Casimir inequalities for the spin-(2, ½, ½) Heisenberg chain with pendant triangles

Each cell n ∈ ℤ has spins aₙ, bₙ and cₙ of lengths 2, ½ and ½ (ħ = 1), and

H = Σₙ [2 aₙ·aₙ₊₁ + 4 (aₙ·bₙ + aₙ·cₙ) + bₙ·cₙ].

Bound the ground-state energy per cell, e, in exact rationals by adding angular momenta.

Bounds and percentage ranges are rounded outwards (lower ends down, upper ends up). The gap and percentages come from the printed bounds.

Averaged over n, let x = ⟨aₙ·aₙ₊₁⟩, y = ⟨aₙ·bₙ + aₙ·cₙ⟩/2 and z = ⟨bₙ·cₙ⟩, so that e = 2x + 8y + z. A block here is two groups of spins, with one coupling inside each and one between them. The pairs in a group of total length A add up to [A(A + 1) − Σs(s + 1)]/2, and groups of lengths A ≥ B have a scalar product in [−B(A + 1), AB]. A block's lowest level, averaged over its images under the lattice's symmetries, is a linear inequality on the means, and a linear program combines these.

Single bonds give x ≥ −6, y ≥ −3/2 and z ≥ −3/4, so e ≥ −12 − 12 − 3/4 = −99/4 = −24.75.

Blocks of three spins:
- a₂·(a₁ + a₃) ≥ −2×(4 + 1), so x ≥ −5 (the last optimum had −6).
- With b₁ + c₁ of length 0 or 1, a₁·(b₁ + c₁) + 3 b₁·c₁ is at least 0 − 9/4 = −9/4 or −3 + 3/4 = −9/4, so 2y + 3z ≥ −9/4 (was −21/4).
Then e = 2x + (22/3)y + (1/3)(2y + 3z) ≥ −10 − 11 − 3/4 = −87/4 = −21.75. An optimal point is x = −5, y = −3/2, z = 1/4.

Blocks of four spins:
- a₂·(a₁ + b₂ + a₃) ≥ −2×(9/2 + 1), so 2x + y ≥ −11 (was −23/2).
Then e = (2x + y) + (19/3)y + (1/3)(2y + 3z) ≥ −11 − 19/2 − 3/4 = −85/4 = −21.25. An optimal point is x = −19/4, y = −3/2, z = 1/4.

Blocks of five spins:
- a₂·(a₁ + b₂ + c₂ + a₃) ≥ −2×(5 + 1), so x + y ≥ −6 (was −25/4).
Then e = 2(x + y) + (16/3)y + (1/3)(2y + 3z) ≥ −12 − 8 − 3/4 = −83/4 = −20.75. An optimal point is x = −9/2, y = −3/2, z = 1/4. Such blocks of six gain nothing in x, y and z alone.

All two-group blocks of up to six among seven consecutive spins (ordered a₁, b₁, c₁, a₂, …), with 10 unknowns, stay at −83/4.

From above, take products of blocks in which two groups at full length are coupled to their least total spin. The projection theorem gives the moments, and a bond between blocks has their product. Periods of 1, 2 and 3 cells were searched.
- Single spins, repeated every two cells: point a₁, b₂, c₂ up and b₁, c₁, a₂ down. Then x = −4, y = −1 and z = 1/4, so e ≤ −63/4 = −15.75.
- Pairs, repeated every two cells: couple a₁ with b₁ to total spin 3/2, pointing up, so that ⟨a₁·b₁⟩ = −3/2, ⟨aᶻ₁⟩ = 9/5 and ⟨bᶻ₁⟩ = −3/10; likewise a₂ with b₂, pointing down; point c₂ up and c₁ down. Then x = −81/25, y = (−2×3/2 − 2×9/10)/4 = −6/5 and z = 3/20, so e ≤ −1593/100 = −15.93.
- Up to five spins, repeated every two cells: couple a₁ with b₁ + c₁ (spin 1) to total spin 1, pointing up, so that, for example, ⟨a₁·b₁⟩ = −3/2, ⟨aᶻ₁⟩ = 3/2 and ⟨bᶻ₁⟩ = −1/4; likewise a₂ with b₂ + c₂, pointing down. Then x = −9/4, y = −3/2 and z = 1/4, so e ≤ −65/4 = −16.25.

Numerically, locally translation-invariant density matrices on 8 spins certify e ≥ −19.719 (2 s for the best cluster tried), and a matrix-product state of bond dimension 32 certifies e ≤ −19.176 (2 s). The gap between the rational bounds −83/4 and −65/4 is 4.50, about 23% of |e| ≈ 19.176. By the numerical bounds, the rational lower bound's own error is 22 to 35% of that gap.

The matrix-product state has x = −4.0938, y = −1.4048 and z = 0.2500 (uncertified). Its excess over −83/4, which includes its own error, is the sum of each inequality's slack times its multiplier:

inequality | slack | multiplier | product
x + y ≥ −6 | 0.5014 | 2 | 1.0028
y ≥ −3/2 | 0.0952 | 16/3 | 0.5077
2y + 3z ≥ −9/4 | 0.1904 | 1/3 | 0.0635

These products, from the rounded means, add up to 1.5740.

With coupling J on the z bonds, e = 2x + 8y + Jz. The inequalities above give:

J | optimal x, y, z | e ≥
0 to 9 | −9/2, −3/2, 1/4 | −21 + (1/4)J
9 to 12 | −5, −1, −1/12 | −18 − (1/12)J
12 to 16 | −5, 0, −3/4 | −10 − (3/4)J